Density-matrix conditions for a 12-site piece of the triangular lattice in the Hubbard model

The sites, with one orbital each, lie on a triangular grid:

         1
   2   3   4
 5       6   7   8
               9  10  11
                    12

The 17 nearest-neighbour bonds are 2–3–4, 6–7–…–12, 1–3, 1–4, 2–5, 3–6, 4–6, 4–7, 7–9, 8–10 and 10–12. The Hamiltonian is H = −t Σ hᵢⱼ + U Σ nᵢ↑nᵢ↓, where hᵢⱼ = Σσ (c†ᵢσ cⱼσ + h.c.) hops along a bond. Here t = 1 and U = 2, so energies are in units of t.

We bound E₀, the lowest energy of this finite lattice model with 11 electrons and any spin, by minimizing ⟨H⟩ under conditions that every two-electron density matrix obeys. The dual solutions are verified in interval arithmetic.

Bounds are rounded outwards (lower ones down, upper ones up). Gaps, gains and their percentages come from the printed numbers.

The one-electron levels are −3.264, −2.618, −1.540, −1.047, −0.270, 0.400, 1 (three times), 1.396, 1.783 and 2.160, so 11 free electrons leave an open shell, with one in the orbital at 0.400. The best determinant found gives E₀ ≤ −12.024 and a Lanczos vector of spin 1/2 over 731,808 determinants gives E₀ ≤ −12.669, a correlation energy of 0.645.

Averaged over spin rotations and the four permutations of the sites that preserve H, the one- and two-electron density matrices have 2967 distinct entries, which fix ⟨H⟩ and are tied by ⟨Σnᵢ⟩ = 11 and ⟨c†c(Σnᵢ − 11)⟩ = 0. Condition D asks for ⟨A†A⟩ ≥ 0 for every combination A of products cc, which gives blocks of 78 singlet and 66 triplet pairs. Alone, it lets all 55 electron pairs take the ground state of two electrons with the one-body terms divided by 10. That energy is at least −0.6034 for a singlet and −0.5882 for a triplet, so E₀ ≥ 55×(−0.6034) = −33.1870. This puts 9.20 electrons in one orbital.

Q does the same for c†c†, and G for c†c less a constant, with 144 charge and 144 spin operators. T1 and T2 ask for ⟨A†A + AA†⟩ ≥ 0 with A made of ccc or of c†cc, in which three-electron terms cancel. Here their terms lie on at most two sites or on one of the 25 connected triples. Symmetry splits the blocks further.

conditions | largest block | seconds | E₀ ≥ | gap/correlation energy
DQ | 57 | 9.5 | −14.430 | 273%
DG | 102 | 13 | −13.047 | 59%
DQG | 102 | 15 | −12.946 | 43%
DQG + T1 | 127 | 14 | −12.873 | 32%
DQG + T2 terms within a bond | 102 | 16 | −12.945 | 43%
DQG + T2 terms on any two sites | 286 | 17 | −12.882 | 33%
DQG + T1 + T2 | 391 | 34 | −12.781 | 17%

The optima found violate the missing conditions by these lowest eigenvalues, for A with a unit vector of coefficients over distinct products of spin orbitals.

optimum | Q (singlet, triplet) | G (charge, spin) | T1 (spin ½, 3/2) | T2 (spin ½, 3/2)
D | −4.4, −4.4 | −16, −41 | −3.7, −3.0 | −25, −25
DQ | imposed | −0.28, −0.33 | −0.078, −0.030 | −0.39, −0.33
DG | −0.046, −0.012 | imposed | −0.026, −0.0083 | −0.034, −0.014
DQG | imposed | imposed | −0.020, −0.0053 | −0.028, −0.015
DQG + T1 | imposed | imposed | imposed | −0.011, −0.010

A most violated T2 operator at the DQG optimum has 1%, 70% and 29% of its weight on one, two and three sites. Of the 0.165 that T1 and T2 gain together, T1 alone brings 44% and T2 within bonds 1%. Taking one block out of DQG lowers its unrounded bound by 0.281 for G's spin block, 0.072 for Q's singlets, 0.070 for D's singlets, 0.033 for G's charge block, 0.003 for Q's triplets and 0.001 for D's triplets. Some of the uncertified optimal moments compare with the symmetry-averaged trial state's as follows.

moment | DQ | DQG | all five | trial state
⟨n₁⟩ | 1.044 | 1.091 | 1.101 | 1.118
⟨n₂⟩ | 1.026 | 1.052 | 1.056 | 1.061
⟨n₃⟩ | 0.955 | 0.976 | 0.986 | 0.998
⟨n₄⟩ | 0.861 | 0.869 | 0.872 | 0.879
⟨n₅⟩ | 1.025 | 1.048 | 1.051 | 1.062
⟨n₁↑n₁↓⟩ | 0.115 | 0.203 | 0.222 | 0.245
⟨n₂↑n₂↓⟩ | 0.107 | 0.193 | 0.203 | 0.209
⟨n₃↑n₃↓⟩ | 0.071 | 0.149 | 0.172 | 0.190
⟨n₄↑n₄↓⟩ | 0.043 | 0.107 | 0.130 | 0.147
⟨n₅↑n₅↓⟩ | 0.091 | 0.152 | 0.160 | 0.170
⟨h₁₃⟩ | 1.003 | 0.952 | 0.942 | 0.924
⟨h₁₄⟩ | 1.033 | 1.046 | 1.085 | 1.147
⟨h₂₃⟩ | 0.892 | 0.976 | 0.995 | 0.998
⟨h₂₅⟩ | 1.578 | 1.466 | 1.466 | 1.467
⟨h₃₄⟩ | 0.689 | 0.641 | 0.634 | 0.613
⟨S₁·S₃⟩ | −0.357 | −0.136 | −0.126 | −0.105
⟨S₁·S₄⟩ | −0.344 | −0.173 | −0.175 | −0.179
⟨S₂·S₃⟩ | −0.284 | −0.168 | −0.159 | −0.149
⟨S₂·S₅⟩ | −0.841 | −0.379 | −0.363 | −0.356
natural occupation 5 | 1.915 | 1.878 | 1.884 | 1.911
natural occupation 6 | 0.799 | 0.922 | 0.960 | 0.999
natural occupation 7 | 0.158 | 0.102 | 0.095 | 0.081

As U varies, the first three rungs give these lower bounds.

U | best determinant | trial spin | E₀ ≤ | DQ | DG | DQG | last gap/correlation energy
−4 | −28.306 | 1/2 | −30.055 | −221.042 | −31.603 | −31.330 | 73%
1 | −14.527 | 1/2 | −14.692 | −15.374 | −14.797 | −14.761 | 42%
2 | −12.024 | 1/2 | −12.669 | −14.430 | −13.047 | −12.946 | 43%
4 | −8.036 | 1/2 | −9.692 | −13.447 | −10.805 | −10.654 | 58%
8 | −5.083 | 1/2 | −6.906 | −12.578 | −8.894 | −8.703 | 99%
16 | −3.360 | 1/2 | −5.070 | −11.912 | −7.900 | −7.479 | 141%